Moment hierarchy for the spin-1/2 Heisenberg model on the ruby lattice with the diameters of its hexagons, J = (1, 1, 1)

Spins 1/2 sit on the infinite ruby lattice with the diameters of its hexagons. Its 2D cell has six sites (A1 to A6), and A3(0,1) is A3 shifted by (0,1) cells. Each cell's 15 bonds form three symmetry classes:
class 1, J₁ = 1: A1–A4, A1–A5, A2–A3, A2–A6, A3–A6, A4–A5 (making triangles)
class 2, J₂ = 1: A1–A2, A1–A3(0,1), A2–A4(−1,0), A3–A5(−1,0), A4–A6(0,1), A5–A6 (making hexagons)
class 3, J₃ = 1: A1–A6(−1,1), A2–A5(−1,1), A3–A4(−1,−1) (diameters, making dimers)
H = Σ J Sᵢ·Sⱼ counts each bond once, with ħ = 1. Bound the ground-state energy per site, e.

Bounds and proved ranges are rounded outwards (lower ends down, upper ends up), and a tiny safety margin can shift even round values. Gaps and percentages come from the printed numbers.

Let c₁, c₂, c₃ be the means of ⟨S·S⟩ over each class. Then e = c₁ + c₂ + 0.5 c₃. Adding angular momenta shows 2c₁ + 2c₂ + c₃ ≥ −7/4 on a five-arm star (A1, A2, A4, A5, A3(0,1), A6(−1,1)). Multiplying by 0.5 gives e ≥ −0.8750.

Any state bounds e from above. These repeat a unit along the given cell vectors, perhaps with commuting or disjoint gates on top, so that interval arithmetic can evaluate them on the infinite lattice.
optimized unit | repeated by | e ≤
18 unentangled spins | (1,1) (1,−2) | −0.5 + 10⁻⁶
18 spins with 45 commuting gates exp(−iθSᶻSᶻ), one a bond, in local axes | (1,1) (1,−2) | −0.6376
one 13-site and one 11-site cluster | (2,0) (0,2) | −0.6276
one 13-site and one 11-site cluster joined by three 4-site and four 3-site gates | (2,0) (0,2) | −0.6547

The matrix ⟨P†Q⟩ over any list of operators is positive semidefinite in every state. A ground state averaged over symmetries keeps its energy, so entries can be equated under translations and 12 point operations, and many vanish or coincide by spin symmetries and time reversal. Optimizing over the remaining entries, or moments, is a semidefinite program, whose dual certificate is verified in interval arithmetic. The list is centred on A1, with 1 included, and reach is the sum of an operator's sites' distances from the centre, in bonds. For example, with A1, A4, A2 as sites 0 to 2, the matrix's real part, summed over components, includes
P \ Q | S₀ | S₁ | S₂ | iS₀×S₁ | iS₀×S₂
S₀ | 3/4 | c₁ | c₂ | −c₁ | −c₂
S₁ | c₁ | 3/4 | ⟨S₁·S₂⟩ | c₁ | 0
S₂ | c₂ | ⟨S₁·S₂⟩ | 3/4 | 0 | c₂
iS₀×S₁ | −c₁ | c₁ | 0 | 3/8 − (1/2)c₁ | (1/2)⟨S₁·S₂⟩
iS₀×S₂ | −c₂ | 0 | c₂ | (1/2)⟨S₁·S₂⟩ | 3/8 − (1/2)c₂

rung | operators added (how many) | moments | e ≥ | relative gap to −0.6547 | uncertified c₁, c₂, c₃ | seconds
1 | Sᵢ to reach 1 (6) | 7 | −1.5001 | 129% | −0.375, −0.750, −0.750 | <0.1
2 | Sᵢ to reach 3 (39) | 54 | −1.5001 | 129% | −0.375, −0.750, −0.750 | <0.1
3 | Sᵢ·Sⱼ on bonds to reach 4 (28) | 122 | −1.0115 | 54% | −0.244, −0.511, −0.514 | <0.1
4 | Sᵢ×Sⱼ on bonds to reach 6 (69) | 516 | −0.7412 | 13% | −0.195, −0.366, −0.361 | 0.4
5 | rank-2 SᵢSⱼ on bonds to reach 4 (28) | 516 | −0.7412 | 13% | −0.195, −0.366, −0.361 | 0.4
6 | products of spins two steps apart to reach 2 (63) | 1252 | −0.7349 | 12% | −0.190, −0.365, −0.358 | 2
7 | three-spin products to reach 2 (40) | 1385 | −0.7286 | 11% | −0.172, −0.373, −0.366 | 3
8 | Sᵢ×Sⱼ on bonds to reach 8 (136); products of spins two steps apart to reach 3 (87); three-spin products to reach 4 (168) | 4266 | −0.7193 | 9.9% | −0.162, −0.374, −0.366 | 51
Rank 2 is the symmetric traceless part of the tensor product, and pairs two steps apart get all three products. Three-spin products live on connected triples, as Sᵢ(Sⱼ·Sₖ) and Sᵢ·(Sⱼ×Sₖ). The levels of a two-arm star require 2c₂ ≥ −1, but rungs 1, 2 and 3 have −1.500, −1.500 and −1.022. Rung 4 has −0.732.

Starting from rung 7's −0.7286, each group of operators is either dropped or extended by one shell, and the extensions' gains were used to choose rung 8:
operators | e ≥ if dropped | next reach (how many) | moments | e ≥ if extended
Sᵢ | −0.7469 | 4 (71) | 1878 | −0.7272
Sᵢ·Sⱼ on bonds | −0.7287 | 5 (62) | 1646 | −0.7285
Sᵢ×Sⱼ on bonds | −0.7445 | 7 (126) | 2143 | −0.7246
rank-2 SᵢSⱼ on bonds | −0.7286 | 5 (62) | 1646 | −0.7286
products of spins two steps apart | −0.7323 | 3 (87) | 1566 | −0.7282
three-spin products | −0.7349 | 3 (112) | 1652 | −0.7241
Dropping Sᵢ costs most, 0.0183 or 25% of that rung's gap. Of the extensions that were run, that of three-spin products gains most, 0.0045 or 6.1% of that rung's gap. Adding Sᵢ·Sⱼ on bonds gained 0.4886 at first, but only 0.0001 of that is lost by dropping them now.

Rung 8 raises the −0.8750 worked out above to −0.7193, with a separate certificate that isn't printed. So −0.7193 ≤ e ≤ −0.6547, which is 0.1547 to 0.2193 below the unentangled state's −0.5. Diagonalizing 18 sites with periods (1,1) (1,−2) gives an uncertified −0.7297, which the lower bound rules out for the infinite lattice. Minimizing and maximizing a mean under rung 7 and e ≤ −0.6547 bounds it too.
symmetry-averaged mean | rung 8, uncertified | best trial state | proved range
c₁ | −0.162 | −0.120 | −0.244 to −0.031
c₂ | −0.374 | −0.358 | −0.460 to −0.202
c₃ | −0.366 | −0.352 | −0.591 to −0.123
S·S on A1–A6 (2 steps) | 0.112 | not run | −0.020 to 0.195
S·S on A1–A3 (2 steps) | 0.088 | not run | −0.051 to 0.150
S·S on A1–A6(1,0) (3 steps) | −0.136 | not run | ≥ −0.410
S·S on A1–A4(0,−1) (3 steps) | −0.088 | not run | not run
S·S on A1–A4(0,1) (4 steps) | 0.134 | not run | not run

At other values of J₃, rung 7 and a state with commuting gates, its repeating unit and angles chosen afresh for each row, give these bounds, beside the rung's uncertified means:
J₃ | e ≥ | e ≤ | relative gap | c₁ | c₂ | c₃ | S·S on A1–A6
0.25 | −0.6195 | −0.5384 | 15% | −0.19 | −0.40 | −0.22 | 0.12
0.5 | −0.6495 | −0.5666 | 15% | −0.18 | −0.40 | −0.27 | 0.12
0.75 | −0.6859 | −0.5996 | 14% | −0.18 | −0.39 | −0.32 | 0.12
1.25 | −0.7774 | −0.6808 | 14% | −0.16 | −0.35 | −0.41 | 0.11
1.5 | −0.8319 | −0.7293 | 14% | −0.16 | −0.33 | −0.46 | 0.11
2 | −0.9562 | −0.8424 | 14% | −0.13 | −0.29 | −0.53 | 0.09